Testing twelve moments of four fermion modes

The c are fermion operators, and n = c†c. Does any state have these means?
  (a) ⟨n₁⟩ = 0.5, ⟨n₄⟩ = 0.4, ⟨n₁n₂⟩ = 0.3, ⟨n₁n₃⟩ = 0.3, ⟨n₃n₄⟩ = 0.2, ⟨c†₁c₂⟩ = −0.1, ⟨c†₁c₃⟩ = −0.2, ⟨c†₁c₄⟩ = −0.2, ⟨c†₃c₄⟩ = 0, ⟨n₁c†₂c₃⟩ = 0.1, ⟨n₃c†₁c₄⟩ = −0.2, ⟨c†₁c†₃c₄c₂⟩ = −0.2
  (b) ⟨n₁⟩ = 0.84, ⟨n₄⟩ = 0.16, ⟨n₁n₂⟩ = 0.64, ⟨n₁n₃⟩ = 0.04, ⟨n₃n₄⟩ = 0, ⟨c†₁c₂⟩ = −0.02, ⟨c†₁c₃⟩ = −0.12, ⟨c†₁c₄⟩ = 0, ⟨c†₃c₄⟩ = −0.08, ⟨n₁c†₂c₃⟩ = 0.36, ⟨n₃c†₁c₄⟩ = 0, ⟨c†₁c†₃c₄c₂⟩ = −0.1
  (c) ⟨n₁⟩ = 0.45, ⟨n₄⟩ = 0.9, ⟨n₁n₂⟩ = 0.05, ⟨n₁n₃⟩ = 0.05, ⟨n₃n₄⟩ = 0.8, ⟨c†₁c₂⟩ = 0.25, ⟨c†₁c₃⟩ = 0.1, ⟨c†₁c₄⟩ = −0.25, ⟨c†₃c₄⟩ = −0.15, ⟨n₁c†₂c₃⟩ = 0.05, ⟨n₃c†₁c₄⟩ = −0.2, ⟨c†₁c†₃c₄c₂⟩ = 0.15
  (d) ⟨n₁⟩ = 0.56, ⟨n₄⟩ = 0.56, ⟨n₁n₂⟩ = 0.34, ⟨n₁n₃⟩ = 0.36, ⟨n₃n₄⟩ = 0.36, ⟨c†₁c₂⟩ = 0, ⟨c†₁c₃⟩ = −0.2, ⟨c†₁c₄⟩ = −0.4, ⟨c†₃c₄⟩ = −0.28, ⟨n₁c†₂c₃⟩ = 0.08, ⟨n₃c†₁c₄⟩ = −0.36, ⟨c†₁c†₃c₄c₂⟩ = −0.12

(a) For A = x₁ + x₂·c†₂c₁ + x₃·c†₃c₁ + x₄·c†₃c₄ with real x, every state has ⟨A†A⟩ = xᵀMx ≥ 0 (the G condition). Here Mᵢⱼ is the real part of ⟨Oᵢ†Oⱼ⟩, for the operators O in A. The given means are real, so the adjoint of each operator has the same mean:
  M₁₁ = 1; M₁₂ = ⟨c†₁c₂⟩; M₁₃ = ⟨c†₁c₃⟩; M₁₄ = ⟨c†₃c₄⟩
  M₂₂ = ⟨n₁⟩ − ⟨n₁n₂⟩; M₂₃ = −⟨n₁c†₂c₃⟩; M₂₄ = ⟨c†₁c†₃c₄c₂⟩
  M₃₃ = ⟨n₁⟩ − ⟨n₁n₃⟩; M₃₄ = ⟨c†₁c₄⟩ − ⟨n₃c†₁c₄⟩
  M₄₄ = ⟨n₄⟩ − ⟨n₃n₄⟩
With the given numbers, M = [[1, −0.1, −0.2, 0], [−0.1, 0.2, −0.1, −0.2], [−0.2, −0.1, 0.2, 0], [0, −0.2, 0, 0.2]]. No principal 2 × 2 minor is negative. Completing squares,
  10xᵀMx = 2(−x₂ + x₄)² + (1/2)(−2x₁ − x₂ + 2x₃)² + (1/2)(4x₁ − x₂)² − x₂².

The squared forms are independent, so a negative coefficient makes xᵀMx negative for some x, and no state has these means. For example, A = 2c†₂c₁ + c†₃c₁ + 2c†₃c₄ demands 5⟨n₁⟩ + 4⟨n₄⟩ + 4⟨c†₁c₄⟩ − 4⟨n₁n₂⟩ − ⟨n₁n₃⟩ − 4⟨n₃n₄⟩ − 4⟨n₁c†₂c₃⟩ − 4⟨n₃c†₁c₄⟩ + 8⟨c†₁c†₃c₄c₂⟩ ≥ 0, but 5·0.5 + 4·0.4 + 4·(−0.2) − 4·0.3 − 0.3 − 4·0.2 − 4·0.1 − 4·(−0.2) + 8·(−0.2) = −0.2.

(b) With the given numbers, M = [[1, −0.02, −0.12, −0.08], [−0.02, 0.2, −0.36, −0.1], [−0.12, −0.36, 0.8, 0], [−0.08, −0.1, 0, 0.16]]. Completing squares,
  50xᵀMx = (1/8)(−4x₁ − 5x₂ + 8x₄)² + (1/10)(−3x₁ − 9x₂ + 20x₃)² + (1/4710)(471x₁ − 62x₂)² − (7691/3768)x₂².

No state has these means: A = 2c†₂c₁ + c†₃c₁ + c†₃c₄ demands 5⟨n₁⟩ + ⟨n₄⟩ + 2⟨c†₁c₄⟩ − 4⟨n₁n₂⟩ − ⟨n₁n₃⟩ − ⟨n₃n₄⟩ − 4⟨n₁c†₂c₃⟩ − 2⟨n₃c†₁c₄⟩ + 4⟨c†₁c†₃c₄c₂⟩ ≥ 0, but 5·0.84 + 0.16 − 4·0.64 − 0.04 − 4·0.36 + 4·(−0.1) = −0.08.

(c) With the given numbers, M = [[1, 0.25, 0.1, −0.15], [0.25, 0.4, −0.05, 0.15], [0.1, −0.05, 0.4, −0.05], [−0.15, 0.15, −0.05, 0.1]]. Completing squares,
  20xᵀMx = (1/2)(−3x₁ + 3x₂ − x₃ + 2x₄)² + (1/14)(19x₁ + 7x₂ + x₃)² + (1/91)(−3x₁ + 26x₃)² − (135/13)x₁².

No state has these means: A = 1 − 2c†₂c₁ + 3c†₃c₄ demands 1 + 4⟨n₁⟩ + 9⟨n₄⟩ − 4⟨c†₁c₂⟩ + 6⟨c†₃c₄⟩ − 4⟨n₁n₂⟩ − 9⟨n₃n₄⟩ − 12⟨c†₁c†₃c₄c₂⟩ ≥ 0, but 1 + 4·0.45 + 9·0.9 − 4·0.25 + 6·(−0.15) − 4·0.05 − 9·0.8 − 12·0.15 = −0.2.

(d) With the given numbers, M = [[1, 0, −0.2, −0.28], [0, 0.22, −0.08, −0.12], [−0.2, −0.08, 0.2, −0.04], [−0.28, −0.12, −0.04, 0.2]]. Completing squares,
  50xᵀMx = (1/11)(11x₂ − 4x₃ − 6x₄)² + (2/25)(25x₁ − 5x₃ − 7x₄)² + (8/275)(15x₃ − 16x₄)² − (116/25)x₄².

No state has these means: A = 1 + c†₂c₁ + c†₃c₁ + 2c†₃c₄ demands 1 + 2⟨n₁⟩ + 4⟨n₄⟩ + 2⟨c†₁c₂⟩ + 2⟨c†₁c₃⟩ + 4⟨c†₁c₄⟩ + 4⟨c†₃c₄⟩ − ⟨n₁n₂⟩ − ⟨n₁n₃⟩ − 4⟨n₃n₄⟩ − 2⟨n₁c†₂c₃⟩ − 4⟨n₃c†₁c₄⟩ + 4⟨c†₁c†₃c₄c₂⟩ ≥ 0, but 1 + 2·0.56 + 4·0.56 + 2·(−0.2) + 4·(−0.4) + 4·(−0.28) − 0.34 − 0.36 − 4·0.36 − 2·0.08 − 4·(−0.36) + 4·(−0.12) = −0.1.